Temple and Lehmann bounds for a shifted logarithmic potential in the g wave

In the continuum in three dimensions, H = −∇² + V(r) (ħ = 1, mass ½), with V(r) = 10 ln(1 + r). Bound the lowest level E with ℓ = 4, using N-term polynomials in r times r⁵ e^(−2r) or in r² times r⁵ e^(−0.35r²) as reduced radial functions. Errors are relative to the kinetic energy.

Bounds are rounded outwards (lower ones down, upper ones up), and Temple's parameter ρ is rounded down. Errors and the gap come from the printed numbers.

Temple's bound, E ≥ ⟨H⟩ − σ²/(ρ − ⟨H⟩) with σ² = ⟨H²⟩ − ⟨H⟩², follows from (H − E)(H − ρ) ≥ 0. It needs a ρ above ⟨H⟩ and no higher than the rest of this sector's spectrum. Interval arithmetic shows V + 20/r² ≥ 22.2543 + 0.77496384/sinh²(0.23r) − 11.889275 sech²(0.23r). That Pöschl–Teller potential, a constant plus α²s(s − 1)/sinh²(αr) − α²b(b + 1) sech²(αr) with α = 0.23, s = 4.36 and b = 14.5, adds −α²(b − s − 2n)² to that constant for n nodes. It therefore has its second level at 22.2543 − (0.23·8.14)² ≈ 18.749, so take ρ = 18.74. For reference, node counting gives 16.87157520 < E < 16.87157521, with a kinetic energy near 3.65. The tables give the N-term Ritz upper bound, that state's variance and Temple bound, and Lehmann's lower bound. Brackets give errors from the middle of the node count's interval.

For u = r⁵ e^(−2r), Hu/u = 20/r − 4 + 10 ln(1 + r). ⟨1/r⟩ = 2/5 = 0.4 and ⟨ln(1 + r)⟩ ≈ 1.297709, so ⟨H⟩ ≈ 16.97709. The square is 400/r² − 160/r + 16 + 100 ln²(1 + r) + 400 ln(1 + r)/r − 80 ln(1 + r), so ⟨H²⟩ ≈ 71.1111 − 64.0000 + 16.0000 + 173.2293 + 196.4397 − 103.8167 ≈ 288.9634 and σ² ≈ 0.7418. Temple subtracts 0.7418/1.763 ≈ 0.4208.
With u normalized and ru added, the matrices of 1, H and H² are S ≈ [[1, 2.75], [2.75, 8.25]], H ≈ [[16.9771, 46.4874], [46.4874, 140.537]] and G ≈ [[288.963, 786.213], [786.213, 2396.73]]. From the unrounded entries, Ritz's equation is λ² − 36.24308λ + 327.0226 ≈ 0. Lehmann's bound, the best Temple bound in the span, is the root below ρ of det(G − ρH − λ(H − ρS)), here λ² − 43.39149λ + 447.1481 ≈ 0.
N | Ritz | its σ² | its Temple bound | Lehmann
1 | 16.98 (3.0%) | 0.742 | 16.55 (8.8%) | 16.55 (8.8%)
2 | 16.953 (2.2%) | 0.419 | 16.71 (4.4%) | 16.842 (0.81%)
3 | 16.8761 (0.12%) | 0.0299 | 16.860 (0.32%) | 16.8639 (0.21%)
4 | 16.8744 (0.077%) | 0.0420 | 16.851 (0.56%) | 16.8666 (0.14%)
6 | 16.871607 (0.00087%) | 0.000547 | 16.87131 (0.0073%) | 16.87138 (0.0053%)
8 | 16.8715824 (0.00020%) | 0.000135 | 16.871510 (0.0018%) | 16.871539 (0.00099%)
At N = 8 (1.3 s), the Ritz state's innermost 1% of probability carries 59% of σ², and its outermost 1% carries 23%. The node count's ρ = 18.79 would take Lehmann's bound to 16.871551 (0.00066%).

For u = r⁵ e^(−0.35r²), Hu/u = 7.7 − 0.49r² + 10 ln(1 + r). ⟨r²⟩ = 55/7 ≈ 7.85714286 and ⟨ln(1 + r)⟩ ≈ 1.30649954, so ⟨H⟩ ≈ 16.9149954. The square is 59.29 − 7.546r² + 0.2401r⁴ + 100 ln²(1 + r) + 154 ln(1 + r) − 9.8r² ln(1 + r), so ⟨H²⟩ ≈ 59.29000000 − 59.29000000 + 17.51750000 + 173.25217180 + 201.20092940 − 105.68038578 ≈ 286.29021542 and σ² ≈ 0.173146. Temple subtracts 0.173146/1.82500 ≈ 0.09487.
Adding r²u gives S ≈ [[1, 7.85714], [7.85714, 72.9592]], H ≈ [[16.915, 132.587], [132.587, 1253.26]] and G ≈ [[286.29, 2238.31], [2238.31, 21586.1]]. From the unrounded entries, Ritz's equation is λ² − 35.97928λ + 322.4634 ≈ 0. Lehmann's is λ² − 37.76003λ + 352.2147 ≈ 0.
N | Ritz | its σ² | its Temple bound | Lehmann
1 | 16.915 (1.2%) | 0.173 | 16.820 (1.4%) | 16.820 (1.4%)
2 | 16.911 (1.1%) | 0.172 | 16.816 (1.5%) | 16.820 (1.4%)
3 | 16.8736 (0.055%) | 0.0191 | 16.8633 (0.23%) | 16.8642 (0.20%)
4 | 16.873571 (0.055%) | 0.01843 | 16.8636 (0.22%) | 16.8649 (0.18%)
6 | 16.87177 (0.0053%) | 0.00285 | 16.8702 (0.038%) | 16.8703 (0.035%)
8 | 16.871605 (0.00082%) | 0.000651 | 16.87125 (0.0089%) | 16.87127 (0.0084%)
At N = 8 (1.2 s), the Ritz state's innermost 1% of probability carries 50% of σ², and its outermost 1% carries 10%.

With ρ = 18.74, the tables give at best 16.871539 ≤ E ≤ 16.8715824, a gap of 0.0012%.